Searching for the best lower bound from a fixed number of operators: the π electrons of the cation C1=N[CH+]1 with its C1–C3 bond stretched to 1.60 Å

The cation C₂H₂N⁺ (SMILES C1=N[CH+]1, with its heavy atoms numbered from the left), with its C1–C3 bond stretched from 1.37 to 1.60 Å. Bond lengths in Å: C1–N, N–C3 1.34. We keep 2 electrons in 3 atom-centred combinations of RHF/6-31G* orbitals, and freeze the other 18. They are 1 = p(C1), 2 = p(N), 3 = p(C3).

Let a_p and b_p remove an up and a down electron from orbital p, and E_pq = a_p†a_q + b_p†b_q. Then H = Σ h_pq E_pq + ½ Σ (pq|rs) (E_pq E_rs − δ_qr E_ps) is defined by these rounded integrals, with h_pq = h_qp and (pq|rs) = (qp|rs) = (rs|pq). Any others are set to zero. That can drop small repulsion integrals, apart from their mean field, which we add to h. With that and the rounding, this H is only a model of the active space. Energies are in millihartree.
h11 = −963, h22 = −1147, h33 = −963, h12 = −137, h13 = −78, h23 = −137
(11|11) = 631, (11|22) = 347, (11|33) = 294, (22|22) = 753, (22|33) = 347, (33|33) = 631
(12|12) = 5, (13|13) = 3, (23|23) = 5
(11|12) = −3, (11|13) = −4, (11|23) = 5, (22|12) = −7, (22|13) = 7, (22|23) = −7, (33|12) = 5, (33|13) = −4, (33|23) = −3
(12|23) = 2

E₀ is the lowest energy of this finite-basis H for 2 electrons with total spin 0. ⟨H⟩ is linear in the moments γ_pq = ⟨E_pq⟩ and Γ(pq|rs) = ⟨E_pq E_rs⟩ − δ_qr γ_ps, the spin-free one- and two-electron reduced density matrices (RDMs). As H is real, we can take the state to be real, with γ_pq = γ_qp and Γ(pq|rs) = Γ(rs|pq) = Γ(qp|sr). Minimizing ⟨H⟩ over all values of the moments that meet a chosen set of necessary conditions is a semidefinite program, and gives a lower bound (the variational 2-RDM method, or bootstrap).

Our operators are the excitations E_pq, the triplet excitations M_pq = √6 b_p†a_q, the singlet pairs S_pq = b_q a_p + b_p a_q, the triplet pairs T_pq = √6 a_q a_p, the hole pairs S† and T†, and c_p = √2 a_p and c†. The square roots only clear fractions. Averaging a state over all directions of its spin leaves γ and Γ unchanged, so we always do so, for trial states too. Then γ and Γ determine the averages of our operators' products. Normal ordering gives
⟨E_pq†E_rs⟩ = δ_pr γ_qs + Γ(qp|rs)
⟨S_pq†S_rs⟩ = Γ(pr|qs) + Γ(ps|qr)
For holes, add 2δ_pq w_rs + 2δ_rs w_pq − δ_ps w_rq − δ_rq w_ps to each Γ(pq|rs), where w = δ − γ.

The N-representability conditions that we impose are:
- Sum rules, two for the number of electrons and one for the total spin: R = Σ γ_pp − 2, R_pq = Σ_r Γ(pq|rr) − γ_pq and V_pq = Σ_r Γ(pr|rq) − γ_pq are zero.
- Box bounds: 0 ≤ γ_pp ≤ 2, 0 ≤ Γ(pp|qq) ≤ 4, and any other γ is within ±1 and Γ within ±2.
- ⟨A†A⟩ ≥ 0 for each single operator A above.
- The square O†O has ⟨O†O⟩ ≥ 0 for every real combination O of the operators in a chosen basis, so that their moment matrix ⟨A†B⟩ is positive semidefinite. It has a block for each type of operator, and the constant 1 counts as type E. Complete blocks give the P (S, T), Q (S†, T†) and G (E, M) conditions. With only two electrons, P alone would already be exact.

This H is small enough to diagonalize, so we do that first. To make a trial state, we take the main kets of the exact lowest state, and optimize and round their amplitudes. This trial state, which we don't normalize, gives an upper bound. In its kets, pq creates the singlet pair a_p†b_q† + a_q†b_p†, and pp creates a_p†b_p†.
ψ = 50|12⟩ + 50|23⟩ + 49|22⟩ + 34|13⟩ + 23|11⟩ + 23|33⟩
Its energy is U ≈ −2123.255, and its correlation energy, counted from the determinant of its most occupied natural orbitals, is 25. The orbitals hold 0.53, 0.94 and 0.53 electrons. By the gap we mean U minus the lower bound, and by a gain or loss a rise or fall of the lower bound. We also solve with complete blocks beforehand, and use that bound and E₀ to judge our progress and decide when to stop.

We start with an empty basis. The bound is then −2664.

We may add 11 operators, and want the smallest gap. We first choose them greedily. At each step we look for single operators or small groups that would rule out the current minimizer, and shortlist them, mainly by cheap estimates that use ψ. We try each candidate by solving again, and keep the one that raises the bound most per operator. Those that we show or work through are picked afterwards: the winner, and a sample that favours large gains and violations. Choices are made before rounding, and ties or very near ties are broken arbitrarily. Gains, losses and computed bounds follow from the rounded gaps, so a very small gain or loss shows as zero. Moments, matrix entries, weights and other diagnostics are each rounded from unrounded values, so they can disagree in the last digits, or show as zero when small. Numbers are computed in floating point unless they are called proved. Proved bounds are rounded outwards, and the windows between them come from the printed numbers, as do percentages. By the minimizer we mean the optimal moments, taken near their analytic centre if they aren't unique.

The dual solution is a certificate: it writes ⟨H⟩ as the bound plus nonnegative terms, such as weighted squares. A term's slack is its value in ψ, so the slacks add up to the gap and show where the bound, or ψ, falls short. In a tight certificate, an operator's square can therefore have a large weight only if the operator nearly annihilates ψ. A certificate's split into squares isn't unique, so squares that we quote in different places can come from different splits. In tables, O combines the new operators, and perhaps some already in the basis, so that its square has a negative average at the minimizer.

Step 1. The gap is 541. We try 22 candidates, and show 7.
Terms with most slack, taking at most one from each block: 280(1 − γ12) has 92; 280(1 − γ23) has 92.
The off-diagonal moments that lower the minimizer's energy most, relative to ψ, are γ12 = 1 (0.67 in ψ; coefficient −274 in ⟨H⟩, counting every term with this moment), γ23 = 1 (0.67 in ψ; coefficient −274 in ⟨H⟩) and γ13 = 1 (0.52 in ψ; coefficient −156 in ⟨H⟩).
add | O | ⟨O†O⟩ | in ψ | gain
M13, M22 | M13 − 0.9 M22 | −6.9 | 4.4 | 26
M31, M32 | M31 − M32 | −15 | 0.3 | 32
S12, S22, S23 | S22 − 0.9 S12 − 0.9 S23 | −19 | 0.4 | 103
S12†, S13†, S23† | S12† + S13† + S23† | −26 | 2.8 | 123
T12†, T23† | T12† − T23† | −3.0 | 0.09 | 82
c1, c3 | c1 − c3 | −1.0 | 0.03 | 82
c1†, c2†, c3† | c2† + 0.8 c1† + 0.8 c3† | −1.6 | 0.13 | 233
We keep c1†, c2† and c3†. The new certificate has c1† in the square of c2† + 0.62 c1† + 0.62 c3†, with weight 211, and its cross terms with c1† supply −263 of the coefficient −274 of γ12 in ⟨H⟩.

Step 2. The gap is 308. We try 22 candidates, and show 8.
Terms with most slack: 13(2 + Γ(12|23)) has 30; 13(2 + Γ(13|22)) has 30; the square of c2† + 0.62 c1† + 0.62 c3† with weight 211 has 27.
(a) The minimizer has Γ(11|23) = −2 (0.22 in ψ; coefficient 10 in ⟨H⟩), Γ(12|31) = −2 (0.22 in ψ; coefficient 0 in ⟨H⟩), Γ(11|22) = 0.38, Γ(11|33) = 0.25, Γ(12|21) = 0.38 and Γ(13|31) = 0.25. For O = S12 + S13,
⟨O†O⟩ = [Γ(11|22) + Γ(12|21)] + [Γ(11|33) + Γ(13|31)] + 2[Γ(11|23) + Γ(12|31)] = 0.76 + 0.50 − 8.00 = −6.74, against 1.8 in ψ.
Adding S12 and S13 would constrain Γ(11|23) and Γ(12|31), whose box-bound terms have slack 18 + 18 = 36. They gain 27.
(b) The minimizer has Γ(11|23) = −2 (0.22 in ψ; coefficient 10 in ⟨H⟩) and Γ(12|31) = −2 (0.22 in ψ; coefficient 0 in ⟨H⟩). For A = S13†, B = S12† and C = S23†,
⟨A†A⟩ = 2 − γ11 − γ33 + Γ(11|33) + Γ(13|31) = 1.25
⟨A†B⟩ = −γ23 + Γ(11|23) + Γ(12|31) = −5, ⟨B†B⟩ = 2 − γ11 − γ22 + Γ(11|22) + Γ(12|21) = 1.38
⟨A†C⟩ = −γ12 + Γ(12|33) + Γ(13|32) = −5, ⟨B†C⟩ = −γ13 + Γ(12|23) + Γ(13|22) = −3.77, ⟨C†C⟩ = 2 − γ22 − γ33 + Γ(22|33) + Γ(23|32) = 1.38
So O = A + 0.9B + 0.9C has ⟨O†O⟩ = −21, against 2.4 in ψ.
Adding S12†, S13† and S23† would constrain Γ(12|23), Γ(13|22), Γ(11|23), Γ(12|31) and 4 more, whose box-bound terms have slack 30 + 30 + 18 + 18 + 47 = 143. They gain 108.
(c) The minimizer has Γ(12|23) = −2 (0.32 in ψ; coefficient 4 in ⟨H⟩) and Γ(12|22) = 2 (0.31 in ψ; coefficient −14 in ⟨H⟩). For A = E22, B = E21 and C = E23,
⟨A†A⟩ = γ22 + Γ(22|22) = 0.75
⟨A†B⟩ = γ12 + Γ(12|22) = 3, ⟨B†B⟩ = γ11 + Γ(12|21) = 1
⟨A†C⟩ = γ23 + Γ(22|23) = 3, ⟨B†C⟩ = γ13 + Γ(12|23) = −2.23, ⟨C†C⟩ = γ33 + Γ(23|32) = 1
So O = A − 0.9B − 0.9C has ⟨O†O⟩ = −12, against 0.4 in ψ.
Adding E21, E22 and E23 would constrain Γ(12|23), Γ(12|22), Γ(22|23), γ12 and γ23, whose box-bound terms have slack 30 + 14 + 14 + 6 + 6 = 70. They gain 102.
Gains from other candidates: E22 and E23 → 17; M12 and M13 → 35; M31 and M32 → 35; S12, S22 and S23 → 104; S13† and S23† → 30.
We keep S12†, S13† and S23†.

Steps 3 and 4, showing only what we keep:
step | gap | add | O | ⟨O†O⟩ | in ψ | gain
3 | 199.8 | S11†, S22†, S33† | S22† + 0.9 S11† + 0.9 S33† | −17 | 5.4 | 66.2
4 | 133.6 | S13, S22 | S22 − 0.8 S13 | −1.4 | 0.12 | 31.7

With 11 operators added, the bound is −2225.2 and the gap is 101.9.

Later choices can make earlier ones redundant, so we next try swaps. We take out each of the added operators in turn, try up to 20 likely others in its place, and list the best of them. For up to seven rounds we make the best swap, unless it gains very little. After the first round, a table may show only the best swap and a random sample of the others.

Swap 1. The gap is 101.9.
Off the diagonal, the energy is lowered most by γ13 = 0.58 (0.52 in ψ; coefficient −156 in ⟨H⟩), Γ(13|22) = −0.35 (0.32 in ψ; coefficient 14 in ⟨H⟩), Γ(12|22) = 0.63 (0.31 in ψ; coefficient −14 in ⟨H⟩) and Γ(22|23) = 0.63 (0.31 in ψ; coefficient −14 in ⟨H⟩).
take out | gap without it | put in | gap then
S13 | 133.6 | S12 | 113.1
S22 | 133.6 | S11 | 133.3
S11† | 163.8 | S12 | 127.5
S12† | 204.6 | S23 | 169.4
S13† | 224.6 | S12 | 151.5
S22† | 162.3 | S11 | 152.2
S23† | 204.6 | S12 | 169.4
S33† | 163.8 | S23 | 127.5
c1† | 101.9 | S12 | 93.0
c2† | 101.9 | S12 | 93.0
c3† | 101.9 | S12 | 93.0
Without c1†, the minimizer has Γ(12|22) = 0.63 (0.31 in ψ; coefficient −14 in ⟨H⟩), Γ(22|22) = 0 (0.30 in ψ), Γ(11|22) = 0.5 and Γ(12|21) = 0.5. For O = S22 − 0.7 S12,
⟨O†O⟩ = 2Γ(22|22) + 0.49[Γ(11|22) + Γ(12|21)] − 2.8Γ(12|22) = 0.00 + 0.49 − 1.76 = −1.27, against 0.05 in ψ.
We swap c1† for S12.

Swap 2. The gap is 93.0.
Slack in each block or other part of the certificate, leaving out any that rounds to zero: box bounds 19, single operators 12, S 27, S† 35.
Terms with most slack: the square of S22 + 0.38 S13 − 0.11 S12 with weight 33 has 27; the square of S22† + 0.48 S12† + 0.45 S23† − 0.33 S11† + … with weight 47 has 24.
take out | gap without it | put in | gap then
S13 | 113.1 | S23 | 47.2
S11† | 287.5 | S23 | 83.3
S23† | 381 | S11 | 136.7
S33† | 314 | S23 | 83.3
c2† | 93.0 | S23 | 36.0
c3† | 93.0 | S23 | 36.0
Without c2†, the minimizer has Γ(22|23) = 1.00 (0.31 in ψ; coefficient −14 in ⟨H⟩), Γ(22|22) = 0.02, Γ(22|33) = 0.20 and Γ(23|32) = 0.20. For O = S22 − 0.9 S23,
⟨O†O⟩ = 2Γ(22|22) + 0.81[Γ(22|33) + Γ(23|32)] − 3.6Γ(22|23) = 0.04 + 0.32 − 3.60 = −3.24, against less than 0.01 in ψ.
We swap c2† for S23.

Swap 3. The gap is 36.0.
Terms with most slack: the square of S22† + 0.67 S12† + 0.67 S23† + 0.03 S13† + … with weight 80 has 8; the square of S11 with weight 41 has 5; the square of S33 with weight 41 has 5.
Off the diagonal, the energy is lowered most by γ13 = 0.62 (0.52 in ψ; coefficient −156 in ⟨H⟩).
take out | gap without it | put in | gap then
S12 | 93.0 | S11 | 42.1
S13† | 86.4 | S11 | 62.9
S23† | 304 | S33 | 80.5
S33† | 83.3 | S11 | 34.3
c3† | 36.0 | S11 | 17.66
Without c3†, the minimizer has Γ(12|12) = 0.21 (0.14 in ψ; coefficient 5 in ⟨H⟩), Γ(11|11) = 0 (0.07 in ψ) and Γ(22|22) = 0.23 (0.30 in ψ). For O = S11 − 0.6 S22,
⟨O†O⟩ = 2Γ(11|11) + 0.72Γ(22|22) − 2.4Γ(12|12) = 0.00 + 0.17 − 0.50 = −0.33, against 0.010 in ψ.
We swap c3† for S11.

Swap 4. The gap is 17.66.
Terms with most slack: the square of S22† + S12† + 0.61 S23† + 0.42 S11† + … with weight 68 has 5.3; the square of S33 with weight 37 has 5.0; 69Γ(33|33) has 4.6.
take out | gap without it | put in | gap then
S11 | 36.0 | S33 | 17.66
S23 | 56.4 | S33 | 11.18
S11† | 70.1 | S33 | 0.011
S22† | 105.0 | S33 | 0.011
S33† | 34.3 | S33 | 0.011
Without S11†, the minimizer has Γ(13|13) = −2 (0.07 in ψ; coefficient 3 in ⟨H⟩), Γ(11|11) = 0.01 and Γ(33|33) = 0. For O = S11 + S33,
⟨O†O⟩ = 2Γ(11|11) + 2Γ(33|33) + 4Γ(13|13) = 0.02 + 0.00 − 8.00 = −7.98, against 0.54 in ψ.
We swap S11† for S33.

Swap 5. The gap is 0.011.
Slack by part: S 0.011.
Terms with most slack: the square of S11 + S33 + 0.65 S13 − 0.47 S12 + … with weight 63 has 0.011.
take out | gap without it | put in | gap then
S11 | 34.3 | S11† | 17.66
S12 | 97.7 | S11† | 11.18
S13 | 56.7 | S11† | 2.750
S22 | 143.7 | S11† | 57.1
S23 | 211.4 | S11† | 11.18
S33 | 70.1 | S11† | 17.66
S12† | 0.011 | – | –
S13† | 0.011 | – | –
S22† | 0.011 | – | –
S23† | 0.011 | – | –
S33† | 0.011 | – | –
These swaps would gain very little, if anything, so we stop.

A greedy search favours the blocks that it has already opened. So for each block that lacks more than 3 operators at the start, we also try filling it first, and using the others only once it stops gaining. In both stages we undo any last steps that gain little per operator. These are the operators picked, with the gap after each:
Block E first: E21, E22 and E23 → 440; E11, E12, E32 and E33 → 108.1; E13 → 48.0; E31 → 36.0; S11 and S12 → 25.94.
Block M first: M21 and M23 → 463; M12 and M32 → 366; M22 → 191.6; M11 → 84.8; M13 → 37.5; M31 → 8.83; S11 and S23 → 1.591; S12 → 0.539.
Block S first: S12, S22 and S23 → 438; S11 and S33 → 348; S13 → 0.011.
Block S† first: S12†, S13† and S23† → 418; S11†, S22† and S33† → 133.6; E21, E22 and E23 → 81.8; the constant → 54.9; E12 → 47.8.
We also try a beam search, with a tighter shortlist. It extends each basis by only its most promising candidates, and keeps the best four such bases of each size, counting those with equal gaps as one. It picks these, with the gap after each: M21 and M23 → 463; M11 → 416; M22 → 386; M12 and M32 → 84.8; M13 and M31 → 8.83; S11 and S23 → 1.591; S12 → 0.539.

We can also work downwards, by completing blocks and then repeatedly dropping the new operators that the certificate needs least, until few enough are left:
blocks completed | new operators | gap with them all | left after pruning | gap
all | 43 | 0.011 | M12, M21, M22, M31, M32, S11, S12, S13, S22, S23, S33 | 0.011

The best choice that we kept is S11, S12, S13, S22, S23, S33, S12†, S13†, S22†, S23† and S33†, with a gap of 0.011 against the greedy 101.9. It has 7 operators in common with the greedy choice.

Completing every block, which gives all of P, Q and G, would leave a gap of 0.011. Adding the T1 and T2 conditions as well, ⟨O†O + OO†⟩ ≥ 0 for every cubic O, would leave 0.011.

For a proof in whole numbers, we take the conditions that we chose, and leave out operators or split blocks wherever that loses little. We then search for whole numbers near their sum-of-squares certificate for 40⟨H⟩, by lattice reduction and simulated annealing, having found nothing good enough for 10⟨H⟩ or 20⟨H⟩. Each Gram matrix Z below is given by its lower triangle. It is positive semidefinite, since in Gaussian elimination every pivot is positive, and so Σ Z_AB ⟨A†B⟩ ≥ 0.

S13: 9886
S11: −1640 8283
S33: −1640 30 8282
S12: −2640 −2800 0 7306
S23: −2640 0 −2800 −1380 7306
S22: 40 50 50 −2880 −2880 5823
Pivots: 9886, 8011, 8003, 5256, 4086, 2.0

Sum rules: −42466 R + 937 R11 + 5680 R12 + 3320 R13 + 5637 R22 + 5680 R23 + 937 R33 − 4883 V11 + 5280 V12 + 2920 V13 − 2223 V22 + 5280 V23 − 4883 V33
Subtract the averages of all these from 40⟨H⟩. For example, these coefficients of 40⟨H⟩ split as follows:
γ12: −10960 = −10960 (sum rules)
γ13: −6240 = −6240 (sum rules)
γ23: −10960 = −10960 (sum rules)
Γ(12|22): −560 = −11520 (S) + 10960 (sum rules)
Γ(13|22): 560 = −2760 (S) + 3320 (sum rules)
Γ(22|23): −560 = −11520 (S) + 10960 (sum rules)
The remainder is −84932 + 2Γ(33|33), which by the box bounds is at least −84932.
So E₀ ≥ −84932/40. The computed bound was −2123.266, so this shorter proof gives up 0.034.

With the trial state, we have proved −2123.300 ≤ E₀ ≤ −2123.254, a window of 0.046, or 0.18% of ψ's correlation energy. Our earlier diagonalization gave E₀ ≈ −2123.266, so the lower bound is off by 0.034 and the upper by 0.012.